The hyperfine ground state of a colour centre with 13 nuclei

A spin 1, S₁, has H = Σ A S₁·I (model values, MHz) with 1 × ²⁹Si (I = 1/2, A = 60), 6 × ¹³C (I = 1/2, A = 15), 3 × ¹³C (I = 1/2, A = 8), 1 × ¹³C (I = 1/2, A = 6) and 2 × ¹³C (I = 1/2, A = −30). Bound the lowest energy E₀.

Bounds are rounded outwards (lower ones down, upper ones up), term by term in the sums for δ. Errors come from the printed bounds.

E₀ is at least the sum of the minima of H's parts, and for spins a ≤ b a dot product lies between −a(b+1) and ab. Nucleus by nucleus, E₀ ≥ −60×(1/2)×(1 + 1) − 6×15×(1/2)×(1 + 1) − 3×8×(1/2)×(1 + 1) − 6×(1/2)×(1 + 1) − 2×30×1×(1/2) = −210.

Call the groups' total spins S₂ to S₆. A star of bonds has no sign problem, so by Perron–Frobenius the ground state has each at its largest size, K = 1/2 for S₂, 6×1/2 = 3 for S₃, 3×1/2 = 3/2 for S₄, 1/2 for S₅ and 2×1/2 = 1 for S₆. Lieb–Mattis gives its total spin, S = |1/2 + 3 + 3/2 + 1/2 − 1 − 1| = 7/2. The collinear state gives E₀ ≤ −1×(60×1/2 + 15×3 + 8×3/2 + 6×1/2 + 30×1) = −120, and group by group E₀ ≥ −60×(1/2)×(1 + 1) − 15×1×(3 + 1) − 8×1×(3/2 + 1) − 6×(1/2)×(1 + 1) − 30×1×1 = −176.

Slice the couplings into nested layers, each with one coupling to a sum of spins S(…):
  45 S₁·S₂ ≥ −45×(1/2)×(1 + 1) = −45
  7 S₁·S(2,3) ≥ −7×1×(7/2 + 1) = −31.5
  2 S₁·S(2,3,4) ≥ −2×1×(5 + 1) = −12
  6 S₁·S(2,3,4,5) ≥ −6×1×(11/2 + 1) = −39
  −30 S₁·S₆ ≥ −30×1×1 = −30
So E₀ ≥ −157.5.

The negative couplings give at least −30, and the positive ones can be treated better. Split S₁ into 2 spins 1/2, and minimize each alone. For spin 1/2 and A > 0 the ground state has every group up and the central spin down, mixed with single flip-flops. Its energy is −ΣAK/2 − δ, where the secular equation reads δ = Σ A²K/(2ΣAK + 2δ − A). Here 2ΣAK = 180 and A²K = 60²×1/2 = 1800, 15²×3 = 675, 8²×3/2 = 96, 6²×1/2 = 18. The right side falls with δ, so upper and lower bounds alternate, starting from half the largest A:
  δ ≤ 30 gives δ ≥ 1800/180 + 675/225 + 96/232 + 18/234 ≥ 10 + 3 + 0.41 + 0.07 = 13.48
  δ ≥ 13.48 gives δ ≤ 1800/146.96 + 675/191.96 + 96/198.96 + 18/200.96 ≤ 12.25 + 3.52 + 0.49 + 0.09 = 16.35
  δ ≤ 16.35 gives δ ≥ 1800/152.7 + 675/197.7 + 96/204.7 + 18/206.7 ≥ 11.787 + 3.414 + 0.468 + 0.087 = 15.756
  δ ≥ 15.756 gives δ ≤ 1800/151.512 + 675/196.512 + 96/203.512 + 18/205.512 ≤ 11.881 + 3.435 + 0.472 + 0.088 = 15.876
So E₀ ≥ −30 − 2×(180/4 + 15.876) = −151.752.

From above, couple spins of sizes a and b to c (a ⊗ b → c), step by step. In a coupled state Sᵢ acts as gᵢS(X) (projection theorem), with g = 1 at first. Joining X to Y adds the energy G times the product S(X)·S(Y), where G = Σ A gᵢgⱼ over the bonds between them:
  Align S(1,6) to 2: g = 1/2, inner bonds −30×1 = −30.
  Align S(3,4,5) to 5: g = 1/10 for spin 1/2, 3/10 for spin 3/2 and 3/5 for spin 3.
  S(1,6) with S₂, 2 ⊗ 1/2 → 3/2: product (3.75 − 6 − 0.75)/2 = −1.5, G = 60×(1/2) = 30, energy −45; g scales by (6 − 1.5)/3.75 = 6/5 and −1/5.
  S(1,2,6) with S(3,4,5), 3/2 ⊗ 5 → 7/2: product (15.75 − 3.75 − 30)/2 = −9, G = 15×(3/5)×(3/5) + 8×(3/10)×(3/5) + 6×(1/10)×(3/5) = 7.2, energy −64.8.
So E₀ ≤ −30 − 45 − 64.8 = −139.8, with S = 7/2.

Diagonalizing 72 states certifies −144.85 ≤ E₀ ≤ −144.84 MHz. Measured from the upper end, and relative to the 24.84 that it gains below the collinear state, the errors are 262% for nuclei, 125% for groups, 51% for layers, 28% for δ and 20% for the coupled state. At total Sᶻ = 7/2, ⟨Sᶻ⟩ ≈ −0.704 for S₁, 0.334 for S₂, 2.705 for S₃, 1.439 for S₄, 0.487 for S₅ and −0.761 for S₆.